Heat-bath dynamics of binary sequences without 0101 or 1010

Each site of an infinite chain holds 0 or 1. There may be no string 0101 and no string 1010. All allowed configurations have equal weight. At rate 1 each site is redrawn given all the others. Bound the generator's gap Δ in equilibrium.

All bounds are rounded outwards (lower ones down, upper ones up). The percentage width comes from the printed bounds, as does the percentage after “at least”, which is rounded down.

Minus the generator is H = Σhᵢ, with projectors hᵢ = 1 − (conditional average over site i). In each context, with a dot for that site, the odds of 0:1 are
1:1 in 000·000 000·001 000·100 000·110 000·111 001·000 001·001 001·011 011·000 011·001 011·011 011·110 011·111 100·000 100·001 100·100 and 10 more
Elsewhere its value is forced.
The moves connect all fillings of 3 or more sites, so only constants are invariant.

H² is H plus anticommutators, and only nearby ones can be negative. They obey {hᵢ,hⱼ} ≥ −c(hᵢ + hⱼ), with c the largest canonical correlation below 1 between the two sites, given the rest. The leading cases at each distance, one for each nonzero value:
context | joint weights | c²
000··011 | [[1,0], [1,1]] | 1²/(1·2·2·1) = 1/4
000·0·000 | [[1,1], [1,0]] | 1²/(2·1·2·1) = 1/4
000·10·100 | [[1,0], [1,1]] | 1²/(1·2·2·1) = 1/4
So c ≤ 1/2, 1/2 and 1/2 at distances 1, 2 and 3: H² ≥ (1 − 2Σc)H has coefficient −2 and fails.

The transfer matrix on 000, 001, 010, 011, 100, 101, 110, 111 is [[1,1,0,0,0,0,0,0], [0,0,1,1,0,0,0,0], [0,0,0,0,1,0,0,0], [0,0,0,0,0,0,1,1], [1,1,0,0,0,0,0,0], [0,0,0,1,0,0,0,0], [0,0,0,0,1,1,0,0], [0,0,0,0,0,0,1,1]]. From x²(x − 1)(x² + 1)(x³ − x² − x − 1) = 0 its top eigenvalue is 1.839, with left vector (1, 1, 0.5437, 0.8393, 0.8393, 0.5437, 1, 1) and right (1, 0.8393, 0.5437, 1, 1, 0.5437, 0.8393, 1). Unrounded, these give P(0000) = 0.0914, P(0001) = 0.0767, P(0010) = 0.0497, P(0011) = 0.0914, P(0100) = 0.0497, P(0110) = 0.0644, P(0111) = 0.0767, P(1000) = 0.0767, P(1001) = 0.0644, P(1011) = 0.0497, P(1100) = 0.0914, P(1101) = 0.0497, P(1110) = 0.0767, P(1111) = 0.0914.

Upper bounds. A test function Σₓe^(ikx)uₓ gives Δ ≤ f/S, its Dirichlet form over its variance, per site. Below, [w] is 1 where the string w occurs and 0 elsewhere. For u = [0] at k = 0, f sums probability × rate × |change|² over one direction of each move that contributes: 0(1→0)0 0.0497 × 1/2 × 1; 0(1→0)100 0.0417 × 1/2 × 1; 0(1→0)11 0.0767 × 1/2 × 1; 001(1→0)0 0.0417 × 1/2 × 1; 11(1→0)0 0.0767 × 1/2 × 1; 11(1→0)11 0.0497 × 1/2 × 1. S is the Fourier sum of the covariances at all distances, and both come from unrounded values. The best few distinct bounds from each length of string, with k the best multiple of π/2 or π/3 for each u:
u | mean | covariance at distance 0, 1, … | k | S | f | Δ ≤
[0] | 0.500 | 0.250, 0.0592, −0.0322 | 0 | 0.368 | 0.168 | 0.457
[00] | 0.309 | 0.214, 0.0725, −0.00421 | 0 | 0.4014 | 0.2178 | 0.543
[01] | 0.191 | 0.154, −0.0364, −0.0364 | π/2 | 0.249 | 0.168 | 0.675
[000] | 0.168 | 0.140, 0.0631, 0.0214 | π/3 | 0.190 | 0.176 | 0.927
[001] | 0.141 | 0.121, −0.0199, −0.0199 | π/2 | 0.1755 | 0.1433 | 0.817
[0010] | 0.0497 | 0.0472, −0.00247, −0.00247, 0.00552 | 2π/3 | 0.06114 | 0.06655 | 1.09
Optimizing u on 4, 5, 6, 7, 9 sites (6, 12, 22, 40, 136 parameters, 0.1 s) gives Δ ≤ 0.418, 0.396, 0.393, 0.391, 0.391 at k = 0.

Lower bounds. Let εₘ be the least nonzero level of m consecutive terms with the worst fixed boundary. Terms more than 3 apart commute, so their products are ≥ 0, and ‖h‖ ≤ 1. Squaring the block and adding its translates, as Knabe did, then gives Δ ≥ (mεₘ − 3²)/(m − 3), which no length below makes positive. A semidefinite program also finds a γ for which H² − γH splits into positive m-term pieces and positive distant products, so Δ ≥ γ.
m | largest matrix | εₘ ≥ | that boundary | unknowns in the program | γ | seconds
4 | 12 | 0.1909 | 001…010 | 620 | 0.202 | 0.3
5 | 22 | 0.2265 | 001…100 | 2310 | 0.348 | 3
6 | 41 | 0.2813 | 001…100 | 8226 | 0.375 | 77
7 | 75 | 0.3049 | 001…011 | – | not run | 0.1
8 | 137 | 0.3090 | 001…010 | – | not run | 0.5

So 0.375 ≤ Δ ≤ 0.391, a width of 4.1% of the upper bound. The level ε₈ ≤ 0.3091, with 16, 19, 7, 8, 8, 7, 19, 16% of its energy on successive terms (averaged over its degenerate states), lies at least 17% below Δ: the ends put it inside the bulk gap.